Lowest energy at 4 flux quanta per cell in a rectangular lattice with plane group p2mm

A spinless charge in the infinite plane has H = (−i∇ − A)² + V, with

V = −0.3 C₁ − 0.2 C₂
C₁ = cos y
C₂ = cos x cos 2y

The coordinates are the phases bᵢ·r of the cell's reciprocal basis, so ∇² = ∂x² + 0.5∂y², with energies in units of ħ²b₁²/2m. Reciprocal vectors G = (h, j) have integer entries, and |G|² = h² + 0.5j². Lengths are in units of 1/b₁. The field B = curl A is uniform, and B times the cell's area is 2π × 4. Bound the bottom E₀ of the spectrum.

Bounds are rounded outwards (lower ones down, upper ones up) unless marked ≈, and the factors exp(−X/2) and √(1 − exp(−X)) below are rounded up. Percentages come from the printed numbers.

The cell's area is 4π²/√0.5, so B ≈ 0.4501582, and without V the Landau levels are (2n + 1)B. Term by term, V ≥ v = −(0.3×1 + 0.2×1) = −0.5. Hence E₀ ≥ B + v ≥ −0.050. By the diamagnetic inequality, E₀ is also at least its value with no field, which plane waves put above −0.083. To mix the two, let K = (−i∇ − A)² ≥ B and write H = 0.8K + (0.2K + V). The bracket is at least the bottom of −0.2∇² + V, which plane waves put above −0.210. So E₀ ≥ 0.8B − 0.210 ≥ 0.150, better than either.

Let P project on the lowest Landau level. It turns a wave exp(iG·r) into exp(−X/2) times a unitary, with X = |G|²/2B. These are the waves of V and V²:

wave | G² | sum of coefficients' sizes ≤ | X | exp(−X/2) ≤
C₁ | 0.5 | 1 | 0.555 | 0.758
C₂ | 3 | 1 | 3.3322 | 0.189
C₃ = cos x cos y | 1.5 | 1 | 1.666 | 0.435
C₄ = cos 2y | 2 | 1 | 2.22 | 0.330
C₅ = cos 2x | 4 | 1 | 4.44 | 0.109
C₆ = cos x cos 3y | 5.5 | 1 | 6.11 | 0.048
C₇ = cos 4y | 8 | 1 | 8.89 | 0.012
C₈ = cos 2x cos 4y | 12 | 1 | 13.3 | 0.002

So ‖PVP‖ ≤ 0.3×0.758 + 0.2×0.189 = 0.2652. Each wave leaks out of the level with amplitude √(1 − exp(−X)), so the squared coupling to higher levels is at most (0.3×0.653 + 0.2×0.982)² ≤ 0.154. It's also at most ‖PV²P‖, and
V² = 0.055 + 0.06 C₃ + 0.045 C₄ + 0.01 C₅ + 0.06 C₆ + 0.01 C₇ + 0.01 C₈
makes that at most 0.055 + 0.06×0.435 + 0.045×0.33 + 0.01×0.109 + 0.06×0.048 + 0.01×0.012 + 0.01×0.002 ≤ 0.101. The two blocks of H are at least B − 0.2652 ≥ 0.1849 and 3B + v ≥ 0.8504. The 2×2 matrix with that diagonal and squared coupling 0.101 gives E₀ ≥ 0.057, which is no improvement. From above, the level's Gaussian state damps each wave by exp(−X). Centred at (0, 0)π, where C₁ ≈ 1.00 and C₂ ≈ 1.00, it gives E₀ ≤ 0.271.

The unitaries for (1, 0) and (0, 1) commute up to exp(±2πi × 1/4), so they reduce to 4×4 clock and shift matrices, times phases exp(iθ₁) and exp(iθ₂). Now let P keep N levels. At each θ, Ritz's method gives an upper bound. Any E < (2N + 1)B + v is a lower one if no eigenvalue falls below it on subtracting [PV²P − (PVP)²]/[(2N + 1)B + v − E] (Schur). The best state's energy is stationary in θ, so a grid of half-spacing δ misses it by at most ½Σ|V(G)|(|h| + |j|)²δ² ≈ 1.05δ², an allowance that the lower bounds include.

N | (2N + 1)B + v | E₀ ≥ | E₀ ≤ | width/(B − E₀) | allowance for θ | time
1 | 0.85 | 0.193 | 0.223 | 13% | 0.00022 | 0.5 s
2 | 1.75 | 0.209 | 0.222 | 5.5% | 0.00022 | 0.4 s
4 | 3.55 | 0.2129 | 0.2147 | 0.76% | 2.5×10⁻⁵ | 1.2 s
8 | 7.15 | 0.213368 | 0.213457 | 0.038% | 2.5×10⁻⁵ | 1.9 s
20 | 17.96 | 0.213374 | 0.213400 | 0.011% | 2.5×10⁻⁵ | 7.2 s

So 0.213374 ≤ E₀ ≤ 0.213400, and the lattice lowers the energy by between 0.236758 and 0.236785. The lowest level's upper bound alone finds 96% of the proved 0.236758. At other fields:

flux quanta | B | E₀ | B − E₀
0 | 0 | [−0.083, −0.082] | [0.082, 0.083]
2 | 0.2251 | [0.030, 0.032] | [0.193, 0.196]
4 | 0.4501582 | [0.213374, 0.213400] | [0.236758, 0.236785]
8 | 0.9003 | [0.607, 0.609] | [0.291, 0.294]